Adding strictly correlated electrons to 8 sites of a face-centred cubic lattice

A finite lattice model has any number of electrons, at most one per site. With coordinates in units of 1/√2, the sites are A (1,1,0), B (2,2,0), C (1,0,1), D (1,2,1), E (2,0,2), F (1,1,2), G (0,2,2), H (2,1,3). The Coulomb pair energy 60/r is rounded to w = 60, 42, 35, 30, 27 at squared distances r² = 1, 2, 3, 4, 5. For 0 ≤ x ≤ 0.7 the mean occupations are ρ = A 0.6, B 0.3 + x, C 0.4, D 0.2, E 0.1 + x, F 0.5, G x, H 0.6. A plan is a mixture of configurations (lists of occupied sites) with these means, and V(x) is the least mean repulsion of any plan.

The pair energies are
   B  C  D  E  F  G  H
A 60 60 60 35 42 35 27
B    35 60 30 35 30 27
C       42 60 60 35 35
D          35 60 60 35
E             60 30 60
F                60 60
G                   35

Lower bounds. For a potential u on the sites, let c be the least of repulsion minus summed u over the 256 configurations. Averaging over a plan gives V(x) ≥ c + Σ u_i ρ_i(x), a line of slope u_B + u_E + u_G. Each u below is optimal at the stated x, and a configuration that attains c is in brackets.
1. At x = 0, u = (107, 95, 97, 110, 95, 117, 80, 87) has c = 137 − 319 = −182 (ABF) and Σuρ = 273.7 + 270x, so V ≥ 91.7 + 270x.
2. At x = 0.7, u = (179, 167, 187, 197, 185, 215, 155, 167) has c = 417 − 901 = −484 (ABEFG) and Σuρ = 497.9 + 507x, so V ≥ 13.9 + 507x.
3. Lines 1 and 2 cross at x ≈ 0.33, where u = (137, 125, 127, 155, 133, 162, 118, 122) has c = 262 − 557 = −295 (ABEF) and Σuρ = 369 + 376x, so V ≥ 74 + 376x.
4. Lines 1 and 3 cross at x ≈ 0.17, where u = (134, 122, 124, 137, 122, 144, 100, 114) has c = 251 − 514 = −263 (ABFH) and Σuρ = 346.6 + 344x, so V ≥ 83.6 + 344x.
5. Lines 2 and 3 cross at x ≈ 0.46, where u = (164, 147, 165, 177, 173, 202, 147, 162) has c = 262 − 686 = −424 (ABEF) and Σuρ = 459.4 + 467x, so V ≥ 35.4 + 467x.
6. Lines 1 and 4 cross at x ≈ 0.11, where u = (127, 115, 117, 130, 115, 137, 100, 107) has c = 137 − 379 = −242 (ABF) and Σuρ = 327.7 + 330x, so V ≥ 85.7 + 330x.
7. Lines 3 and 5 cross at x ≈ 0.42, where u = (142, 125, 143, 155, 151, 180, 125, 140) has c = 262 − 598 = −336 (ABEF) and Σuρ = 400 + 401x, so V ≥ 64 + 401x.
8. Lines 2 and 5 cross at x ≈ 0.54, where u = (174, 162, 182, 192, 180, 210, 155, 162) has c = 417 − 881 = −464 (ABEFG) and Σuρ = 484.4 + 497x, so V ≥ 20.4 + 497x.

Upper bounds. At both ends, and wherever the highest line changes, a plan attains it:
x = 0: 0.3 AF + 0.3 BCH + 0.2 AFH + 0.1 ADE + 0.1 CDH costs 0.3·42 + 0.3·97 + 0.2·129 + 0.1·130 + 0.1·112 = 91.7.
Lines 1 and 6, x = 6/60 = 0.1: 0.2 ABF + 0.2 AFH + 0.2 BCH + 0.2 CDH + 0.1 AEF + 0.1 AEG costs 0.2·137 + 0.2·129 + 0.2·97 + 0.2·112 + 0.1·137 + 0.1·100 = 118.7.
Lines 6 and 4, x = 2.1/14 = 0.15: 0.2 AFH + 0.15 ABF + 0.15 AEF + 0.15 BCGH + 0.15 BCH + 0.1 ADE + 0.1 CDH costs 0.2·129 + 0.15·137 + 0.15·137 + 0.15·197 + 0.15·97 + 0.1·130 + 0.1·112 = 135.2.
Lines 4 and 3, x = 9.6/32 = 0.3: 0.3 AEF + 0.3 BCGH + 0.2 ABFH + 0.1 ADE + 0.1 BCDH costs 0.3·137 + 0.3·197 + 0.2·251 + 0.1·130 + 0.1·234 = 186.8.
Lines 3 and 7, x = 10/25 = 0.4: 0.4 BCGH + 0.2 ABEF + 0.1 ABFH + 0.1 ADEF + 0.1 ADEH + 0.1 AEF costs 0.4·197 + 0.2·262 + 0.1·251 + 0.1·292 + 0.1·252 + 0.1·137 = 224.4.
Lines 7 and 5, x = 28.6/66 = 13/30: 11/30 BCGH + 4/15 ABEF + 2/15 ADEH + 1/15 ABFH + 1/15 ADEF + 1/15 AEFG + 1/30 BCFH costs (11/30)·197 + (4/15)·262 + (2/15)·252 + (1/15)·251 + (1/15)·292 + (1/15)·262 + (1/30)·252 = 7133/30.
Lines 5 and 8, x = 15/30 = 0.5: 0.3 BCGH + 0.2 ABEF + 0.2 ABEGH + 0.2 ADEF + 0.1 BCFH costs 0.3·197 + 0.2·262 + 0.2·369 + 0.2·292 + 0.1·252 = 268.9.
Lines 8 and 2, x = 6.5/10 = 0.65: 0.3 ABEFG + 0.2 ABEGH + 0.15 BCDH + 0.15 BCEGH + 0.1 BCFH + 0.05 ABEF + 0.05 ADEF costs 0.3·417 + 0.2·369 + 0.15·234 + 0.15·377 + 0.1·252 + 0.05·262 + 0.05·292 = 343.45.
x = 0.7: 0.3 ABEFG + 0.2 ABEGH + 0.2 BCEGH + 0.1 ABEF + 0.1 BCDFH + 0.1 BCDH costs 0.3·417 + 0.2·369 + 0.2·377 + 0.1·262 + 0.1·449 + 0.1·234 = 368.8.
Mixing neighbouring plans attains it in between, so V is exact throughout. Its greatest sag below its end-to-end chord is 25.64, and relative to that the largest gap was 67% with 2 lines, 17% with 3, 12% with 4 and 4.4% with 5 to 7.

At a kink two potentials are optimal, so their difference stops a combination of counts n from fluctuating:
x | slope | in every optimal plan
0.1 | 270 → 330 | n(ABCDEFGH) = 3
0.15 | 330 → 344 | n(ABCDEFH) = 3
0.3 | 344 → 376 | 18n(DFG) + 11n(E) + 8n(H) + 3n(ABC) = 32, and also n(EH) = 1
0.4 | 376 → 401 | 18n(EFH) + 16n(C) + 7n(G) + 5n(A) = 41, and also n(AG) = 1
13/30 | 401 → 467 | n(ABCDEFGH) = 4
0.5 | 467 → 497 | 17n(C) + 15n(BD) + 10n(A) + 8n(FG) + 7n(E) = 40, and also n(BD) = 1
0.65 | 497 → 507 | n(ABCDEFH) = 4
For any bias b between 401 and 467, V(x) − bx is least at x = 13/30. Of the slope's overall rise of 237, the kinks where the total number is sharp carry 60 at x = 0.1 (three electrons) and 66 at x = 13/30 (four electrons).